The scattering length of the potential r³/(1 + r)⁷ in the s wave, bounded by its Born series

In the continuum in three dimensions, H = −∇² + g v(r) (ħ = 1, mass ½), with v(r) = r³/(1 + r)⁷. At zero energy and ℓ = 0 the radial function R approaches 1 − a/r. How tightly do N Born terms confine a at g = −36 and g = 600, and what changes with v multiplied by 1/(1 + r)²?

Bounds are rounded outwards (lower ones down, upper ones up), as is the limit on the eigenvalues x, but coefficients in formulas go to the nearest. Percentages, except shares of μ, come from the printed numbers.

Expand r R = Σ(−g)ⁿfₙ from the free solution f₀ = y − 1, where y = 1 + r. Later orders are bounded and solve −fₙ₊₁″ = v fₙ with fₙ₊₁(0) = 0. Then a = m₀g − m₁g² + m₂g³ − …, with mₙ = fₙ₊₁(∞).

v f₀ = 1/y³ − 4/y⁴ + 6/y⁵ − 4/y⁶ + 1/y⁷
f₁ = 1/6 − 1/(2y) + 2/(3y²) − 1/(2y³) + 1/(5y⁴) − 1/(30y⁵)
m₀ = 1/6 ≈ 0.1666667
v f₁ = 1/(6y⁴) − 1/y⁵ + 8/(3y⁶) − 25/(6y⁷) + 21/(5y⁸) − 14/(5y⁹) + 6/(5y¹⁰) − 3/(10y¹¹) + 1/(30y¹²)
f₂ = 1/396 − 1/(36y²) + 1/(12y³) − 2/(15y⁴) + 5/(36y⁵) − 1/(10y⁶) + 1/(20y⁷) − 1/(60y⁸) + 1/(300y⁹) − 1/(3300y¹⁰)
m₁ = 1/396 ≈ 0.002525253
v f₂ = 1/(396y⁴) − 1/(132y⁵) − 2/(99y⁶) + 65/(396y⁷) − 7/(15y⁸) + 49/(60y⁹) − 1/y¹⁰ + 9/(10y¹¹) − 109/(180y¹²) + 91/(300y¹³) − 91/(825y¹⁴) + 91/(3300y¹⁵) − 7/(1650y¹⁶) + 1/(3300y¹⁷)
f₃ = 1/19008 − 1/(2376y²) + 1/(1584y³) + 1/(990y⁴) − 13/(2376y⁵) + 1/(90y⁶) − 7/(480y⁷) + 1/(72y⁸) − 1/(100y⁹) + 109/(19800y¹⁰) − 91/(39600y¹¹) + 7/(9900y¹²) − 1/(6600y¹³) + 1/(49500y¹⁴) − 1/(792000y¹⁵)
m₂ = 1/19008 ≈ 0.00005260943
m₃ = 5/4390848, m₄ = 17/684972288, m₅ ≈ 5.416699×10⁻¹⁰, m₆ ≈ 1.182552×10⁻¹¹

These are moments of a positive measure μ on the eigenvalues x of the Birman–Schwinger kernel K = √v (−∇²)⁻¹ √v, and a = ∫ g dμ/(1 + gx). Here Tr K = 1/30 ≈ 0.033333 and Tr K² = 1/1980 ≈ 0.00050505, which exceeds each x², so 0 < x < 1/44. For g > −44, Jensen's inequality for dμ shows that (g/6)/(1 + g/66) is below a for repulsion and above it for attraction. For x dμ it gives a ≤ g/6 − (g²/396)/(1 + g/48). For (1 − 44x)dμ, whose mean is (m₁ − 44m₂)/(m₀ − 44m₁) = 1/264, it gives a ≥ (g/15)/(1 + g/264) + (g/10)/(1 + g/44). With m₀m₂ − m₁² = 1/418176, m₀m₃ − m₁m₂ = 1/17563392 and m₁m₃ − m₂² = 1/9273470976, the two-point Gauss rule sharpens the first formula to (g/6 + g²/693)/(1 + g/42 + g²/22176). Decimals are shown rounded, while these formulas, the Born sums and the bounds use unrounded ones. The tables use such rules for N moments, fixing nodes at the ends of the range as needed (Radau, Lobatto), and gaps are relative to a as found by direct integration.

At g = −36 the sector has no bound state, since 36 < 44:
N | Born sum | lower | upper | gap
1 | −6.000 | −33.0 | −6.0 | 131%
2 | −9.273 | −24.0 | −13.2 | 52%
3 | −11.73 | −22.6 | −19.0 | 17%
4 | −13.64 | −21.9 | −20.51 | 6.7%
5 | −15.14 | −21.01 | −20.6432 | 1.8%
6 | −16.32 | −20.677 | −20.64974 | 0.13%
7 | −17.25 | −20.65096 | −20.6499715 | 0.0048%
Direct integration (uncertified) gives −20.6499776, so the four-term sum misses by 34% and the Gauss rule by 0.68%.

At g = 600 the series diverges, its radius being below m₀/m₁ ≈ 66.00:
N | Born sum | lower | upper | gap
1 | 100.0 | 6.8 | 100.0 | 410%
2 | −809.1 | 9.9 | 37.9 | 123%
3 | 10550 | 16.3 | 32.7 | 72%
4 | −137000 | 19.6 | 29.3 | 43%
5 | 1793000 | 20.1 | 23.9 | 17%
6 | −2.348×10⁷ | 22.41 | 23.67 | 5.5%
7 | 3.076×10⁸ | 22.45 | 22.786 | 1.5%
Direct integration (uncertified) gives 22.715, so the upper bound has 68% of the slack at N = 4.

With v multiplied by 1/(1 + r)²:
v f₀ = 1/y⁵ − 4/y⁶ + 6/y⁷ − 4/y⁸ + 1/y⁹
f₁ = 1/168 − 1/(12y³) + 1/(5y⁴) − 1/(5y⁵) + 2/(21y⁶) − 1/(56y⁷)
m₀ = 1/168 ≈ 0.005952381
v f₁ = 1/(168y⁶) − 1/(56y⁷) + 1/(56y⁸) − 5/(56y⁹) + 9/(20y¹⁰) − 21/(20y¹¹) + 193/(140y¹²) − 309/(280y¹³) + 151/(280y¹⁴) − 25/(168y¹⁵) + 1/(56y¹⁶)
f₂ = 29/2242240 − 1/(3360y⁴) + 1/(1680y⁵) − 1/(2352y⁶) + 5/(3136y⁷) − 1/(160y⁸) + 7/(600y⁹) − 193/(15400y¹⁰) + 103/(12320y¹¹) − 151/(43680y¹²) + 25/(30576y¹³) − 1/(11760y¹⁴)
m₁ = 29/2242240 ≈ 0.00001293350
m₂ = 3457/107358451200, m₃ ≈ 8.147541×10⁻¹¹
Now Tr K = 1/280 ≈ 0.0035714, so 0 < x < 1/280. For g > −280, (532g/120835)/(1 + 751g/446880) + 0.00154968g/(1 + g/280) ≤ a ≤ g/168 − (29g²/2242240)/(1 + 3457g/1388520). At g = −36 that is −0.232724 ≤ a ≤ −0.2326977, around the integrated −0.232700473, a gap of 0.011% instead of 17%. The Gauss rule (g/168 + 3.78255×10⁻⁶ g²)/(1 + 0.00280829g + 6.92249×10⁻⁷ g²) gives a ≤ −0.232700461. Numerically, the largest x is 1/394.0 instead of 1/45.80, and its share of μ 84% instead of 66%.